Hydrogen in a hard sphere with an electric field and a magnetic field

In atomic units and without spin, H = ½(p + A)² − 1/r + z, with A = 0.45(−y, x, 0), in the continuum ball r < 3, with ψ = 0 at its wall. Enclose E, the lowest level with L_z = 0. Levels are counted within that sector.

Bounds are rounded outwards (lower ones and floors down, upper ones up). Gaps come from the printed numbers.

Split off U = z + 0.10125(x² + y²), which is at least −3 in the ball. The rest, including 0.45L_z, separates, and local energies bound its first levels:
level | orbital | at least | with U = −3
1 | 1s | −0.424 | −3.424
2 | 2p | 0.481 | −2.519
3 | 2s | 1.111 | −1.889
4 | 3d | 1.292 | −1.708
5 | 4f | 2.203 | −0.797
6 | 3p | 2.516 | −0.484
7 | 5g | 3.237 | 0.237
8 | 3s | 3.734 | 0.734

Try f = (3 − r)Y(0, 0), where Y(ℓ, m) are normalized spherical harmonics with Condon–Shortley signs.
  zY(0, 0) = r[(√3/3)Y(1, 0)], and ⟨r⟩ = 3/2.
  (x² + y²)Y(0, 0) = r²[(2/3)Y(0, 0) − (2√5/15)Y(2, 0)], and ⟨r²⟩ = 18/7.
With ⟨½p²⟩ = 5/9 and ⟨1/r⟩ = 5/6, ⟨H⟩ ≈ 5/9 − 5/6 + 0.17357, so E ≤ −0.104, and the variance is 1.269. Temple's bound E ≥ ⟨H⟩ − variance/(ρ − ⟨H⟩) needs a floor ρ under level 2 but above ⟨H⟩, and −2.519 is too low.

To raise it, replace U by sU − 3(1 − s), so that every level rises with s. A floor ρ for one level then stays valid at larger s. There, each negative root of (H − ρ)v = μ(H − ρ)²v in a basis gives a floor ρ + 1/μ for one of the levels below (Lehmann). With 105 polynomials, and each s chosen beforehand from their Ritz values:
s | floor used | new floors, from level 1 | seconds, given the matrices
0.1 | 0.734 for level 8 | −3.120, −2.218, −1.565, −1.392, −0.476, −0.174, 0.560 | 0.005
0.3 | 0.560 for level 7 | −2.546, −1.677, −0.905, −0.773, 0.160, 0.429 | 0.004
0.35 | 0.429 for level 6 | −2.411, −1.550, −0.744, −0.619, 0.318 | 0.004
0.6 | 0.318 for level 5 | −1.783, −0.943, −0.014, 0.183 | 0.004
0.65 | 0.183 for level 4 | −1.668, −0.823, 0.119 | 0.004
1 | 0.119 for level 3 | −0.948, 0.013 | 0.004
With ρ = 0.013 as the floor for level 2, the single function f gives about −0.1042 − 1.269/0.1172, so E ≥ −11. Three orthogonal functions, each normalized, do better:
function | row of H | row of H² | coefficient
(3 − r)Y(0, 0) | −0.104, 0.926, −0.094 | 1.2802, 0.8213, 0.7199 | 5
r(3 − r)Y(1, 0) | 0.926, 0.735, 1.000 | 0.8213, 3.3644, 2.4659 | −3
r²(3 − r)Y(2, 0) | −0.094, 1.000, 1.721 | 0.7199, 2.4659, 7.3029 | 1
That mixture has ⟨H⟩ ≈ −28.984/35 ≈ −0.828, ⟨H²⟩ ≈ 37.3521/35 ≈ 1.0672 and variance 0.382, so −1.29 ≤ E ≤ −0.82.

Lehmann's lower bound is Temple's for the best mixture. Here it and Ritz's upper bound use polynomials in r, x, y and z that vanish at the wall, and Δ ≈ 0.961 is the distance to level 2.
degree | functions | Lehmann from 0.013 | Ritz | gap/Δ | seconds, given the matrices
1 | 1 | −11 | 0 | 11 | 0.003
2 | 3 | −1.42 | −0.71 | 0.74 | 0.003
3 | 6 | −1.02 | −0.88 | 0.15 | 0.003
4 | 10 | −0.953 | −0.935 | 0.019 | 0.003
5 | 15 | −0.9484 | −0.9460 | 0.0025 | 0.003
7 | 28 | −0.947862 | −0.947796 | 6.9e-5 | 0.004
9 | 45 | −0.9478143 | −0.9478125 | 1.9e-6 | 0.004
11 | 66 | −0.9478126701 | −0.9478126642 | 6.1e-9 | 0.005
The first floor, −2.519, is below E itself.

The best function has ⟨z⟩ ≈ −1.24 (f has 0) and ⟨x² + y²⟩ ≈ 0.996 (f has 1.71), and its largest weights are 0.5178 on Y(0, 0), 0.3649 on Y(1, 0), 0.0997 on Y(2, 0), 0.0159 on Y(3, 0) and 0.0017 on Y(4, 0) (uncertified).

Scaling the applied fields:
factor | steps in s | level 2's floor before | after | lower | upper
0.1 | 1 | 0.181 | 0.471 | −0.42884 | −0.42883
0.3 | 2 | −0.419 | 0.400 | −0.46845 | −0.46844
0.7 | 4 | −1.619 | 0.177 | −0.67741 | −0.67740
1 | 6 | −2.519 | 0.013 | −0.94782 | −0.94781
1.3 | 8 | −3.419 | −0.144 | −1.29330 | −1.29329